Weighted clusters for the spin-1/2 Heisenberg model on a four-coordinated cubic net, J = (0.3, −1)

Spins 1/2 sit on an infinite four-coordinated cubic net. Its 3D cell has twelve sites (A1 to A12), and A6(0,1,1) is A6 shifted by (0,1,1) cells. Each cell's 24 bonds form two symmetry classes:
class 1, J₁ = 0.3: A1–A3, A1–A6(0,1,1), A2–A4, A2–A10(0,1,0), A3–A6(1,1,1), A4–A10(−1,0,−1), A5–A11(−1,0,0), A5–A12(−1,0,−1), A7–A8(0,0,1), A7–A9(0,1,1), A8–A9, A11–A12 (making chains)
class 2, J₂ = −1: A1–A2, A1–A5, A2–A5, A3–A7, A3–A12, A4–A6, A4–A8, A6–A8, A7–A12, A9–A10, A9–A11, A10–A11 (making triangles)
H = Σ J Sᵢ·Sⱼ counts each bond once, with ħ = 1. Bound the ground-state energy per site, e.

Bounds are rounded outwards (lower ones down, upper ones up), and a tiny safety margin can shift even round values. Unless stated otherwise, gaps and percentages come from the printed numbers.

Let c₁, c₂ be the means of ⟨S·S⟩ over each class. Then e = 0.3 c₁ − c₂. Adding angular momenta shows −c₂ ≥ −1/4 on a bond and 2c₁ ≥ −1 on a two-arm star (A1, A3, A6(0,1,1)). Multiplying by 1 and 0.15 and summing gives e ≥ −0.4000.

Any state bounds e from above. These repeat a unit along the given cell vectors, perhaps with commuting or disjoint gates on top, so that interval arithmetic can evaluate them on the infinite lattice.
optimized unit | repeated by | e ≤
24 unentangled spins | (1,1,0) (1,0,1) (0,1,1) | −0.325 + 10⁻⁶
24 spins with 48 commuting gates exp(−iθSᶻSᶻ), one a bond, in local axes | (1,1,0) (1,0,1) (0,1,1) | −0.3346
two 12-site clusters | (1,1,0) (1,0,1) (0,1,1) | −0.3295
two 12-site clusters joined by five 4-site and two 2-site gates | (1,1,0) (1,0,1) (0,1,1) | −0.3352

For Anderson's cluster bound, spread one cell's total couplings, 3.6 for c₁ and −12 for c₂, over the matching terms in a cluster, to make an operator W. Averaged over its symmetry copies, ⟨W⟩ = 12e in the ground state, so e ≥ λ/12 for its lowest eigenvalue λ. The weights can be tuned, and other terms added with weights that cancel over equivalent places, since neither changes that average. These are six of 50 clusters tried with tuned weights, each the best trade-off of bound and simplicity in its size range, except IV, picked as a weaker contrast:
I, a class-2 bond with four of its five neighbours: A1, A2, A3, A10(0,1,0), A4, A6(0,1,1)
II, a class-2 bond with four of its five neighbours and two further sites: A1, A2, A3, A10(0,1,0), A4, A6(0,1,1), A8, A8(0,1,1)
III, a class-2 bond with its five neighbours and four further sites: A1, A2, A5, A3, A10(0,1,0), A4, A6(0,1,1), A11(−1,0,0), A12(−1,0,−1), A7, A9(0,1,0)
IV, an octagon with four of its twelve neighbours: A1, A2, A4, A8, A9, A11, A12, A3, A5, A6, A7, A10
V, a class-2 bond with its five neighbours and six further sites: A1, A2, A5, A3, A10(0,1,0), A4, A6(0,1,1), A7, A9(0,1,0), A12, A11(0,1,0), A11(−1,0,0), A12(−1,0,−1)
VI, a hexagon with its ten neighbours: A1, A5, A11(−1,0,0), A12(−1,0,0), A3(−1,0,0), A6(0,1,1), A2, A7(−1,0,0), A9(−1,0,0), A10(−1,0,0), A4(0,1,1), A8(0,1,1), A3, A1(−1,0,0), A5(0,0,1), A12(−1,0,−1)

The table has certified lower bounds on e, with the number of free weights in brackets. The gap is from a row's best bound to the best trial state's energy, relative to that energy's magnitude, 0.3352.
cluster | sites | bonds by class | equal weights | tuned weights | added pair terms | added four-site terms | gap | seconds
I | 6 | 4+1 | −0.3669 | −0.3669 (1) | none free | none free | 9.5% | 0.1
II | 8 | 4+3 | −0.3642 | −0.3602 (2) | −0.3581 (3) | none free | 6.8% | 0.2
III | 11 | 6+5 | −0.3556 | −0.3536 (4) | −0.3518 (14) | −0.3517 (140) | 4.9% | 41
IV | 12 | 4+12 | −0.3810 | −0.3749 (2) | −0.3689 (5) | −0.3689 (23) | 10% | 1
V | 13 | 6+9 | −0.3597 | −0.3515 (6) | −0.3485 (20) | not run | 4.0% | 3
VI | 16 | 8+12 | −0.3601 | −0.3506 (4) | −0.3493 (13) | not run | 4.2% | 26
On V, tuned weights close 33% of the gap from −0.3597 and added pair terms 12%. The 11 sites of III beat the 12 of IV by 0.0172.

Number the sites of V from 1 to 13. Each row's terms share its weight evenly.
for | terms | equal weight | mean in a ground state of that W | tuned weight
c₁ | 1–4, 2–5 | 1.2 | −0.319 | 1.7
c₁ | 1–7, 2–6 | 1.2 | −0.470 | 1
c₁ | 3–12, 3–13 | 1.2 | −0.433 | 0.9
c₂ | 1–2 | −4/3 | 0.220 | −3.4
c₂ | 1–3, 2–3 | −8/3 | 0.217 | −4.7
c₂ | 4–8, 5–9 | −8/3 | 0.246 | −2.5
c₂ | 4–10, 5–11 | −8/3 | 0.246 | −2.5
c₂ | 8–10, 9–11 | −8/3 | 0.250 | 1.1
Equal weights let c₁ be −0.470 on 1–7 but −0.319 on the equivalent 1–4. Tuning gives these two terms the weights 0.50 and 0.85, and both means become −0.370 in a mixture of the tuned W's lowest states. For total Sᶻ = 3/2, 5/2, 7/2, 9/2, 11/2, W's lowest levels are −4.2179, −4.2179, −4.2179, −3.6463, −2.9388, and no other sector goes below the least of them. With these rounded weights, interval Cholesky factorization proves W ≥ −4.2180, so e ≥ −0.3515.

That optimum still tells apart operators that the lattice makes equivalent. Added terms equalize the sets (a) and (b) in turn, each the best of up to four tried, using six of the 14 further free weights.
set | added terms | mean just before its turn | weight
(a) | S·S on 1–5, 2–4 | −0.278 | −0.538
(a) | S·S on 1–8, 2–9 | −0.253 | 0.651
(a) | S·S on 1–12, 2–13 | −0.287 | 0.123
(a) | S·S on 3–6, 3–7 | −0.302 | −0.236
(b) | S·S on 1–6, 2–7 | −0.293 | −0.565
(b) | S·S on 1–10, 2–11 | −0.249 | 0.651
(b) | S·S on 1–13, 2–12 | −0.287 | 0.159
(b) | S·S on 3–4, 3–5 | −0.294 | −0.245
The eight earlier weights are now 1.569, 1.62, 0.411, −8.64, −4.06, 0.262, 0.262, 0.176. With this rounding, W ≥ −4.1831, so e ≥ −0.3486, a gain of 0.0029. With unrounded weights, the two steps bring 35% and 65% of the gain. The table's −0.3485 comes from a separate certificate, with all 20 free weights tuned to seven decimals.

The best lower bound is the table's entry for V with added pair terms, whose certificate isn't printed. So −0.3485 ≤ e ≤ −0.3352, which is 0.0102 to 0.0235 below the unentangled state's −0.325. Quantum Monte Carlo on 768 sites at temperature 1/40 gives an uncertified −0.3392 ± 0.0001, 70% of the way from the lower bound to the upper.
uncertified mean | optimum of cluster V | best trial state | difference × coefficient in e
c₁ | −0.3536 | −0.3092 | 0.0133
c₂ | 0.2424 | 0.2425 | −0.0001
The last column adds up to 0.0132, which differs from cluster V's gap of 0.0133 owing to rounding.

Retuning cluster V, without added terms, at other values of J₁ gives these bounds, beside its uncertified means:
J₁ | e ≥ | c₁ | c₂
−0.3 | −0.3251 | 0.25 | 0.25
−0.1 | −0.2751 | 0.25 | 0.25
0.1 | −0.2815 | −0.33 | 0.25
0.5 | −0.4287 | −0.40 | 0.23
0.7 | −0.5109 | −0.42 | 0.22
1.1 | −0.6849 | −0.45 | 0.19
Used as a trial state at another J₁, the original ground state has energy e + (c₁)(J₁ − 0.3), which can't be below that row's bound. Since e ≤ −0.3352, J₁ = 1.1 gives c₁ ≥ (−0.6849 + 0.3352)/0.8 ≥ −0.438 and J₁ = 0.1 gives c₁ ≤ (−0.2815 + 0.3352)/(−0.2) ≤ −0.268.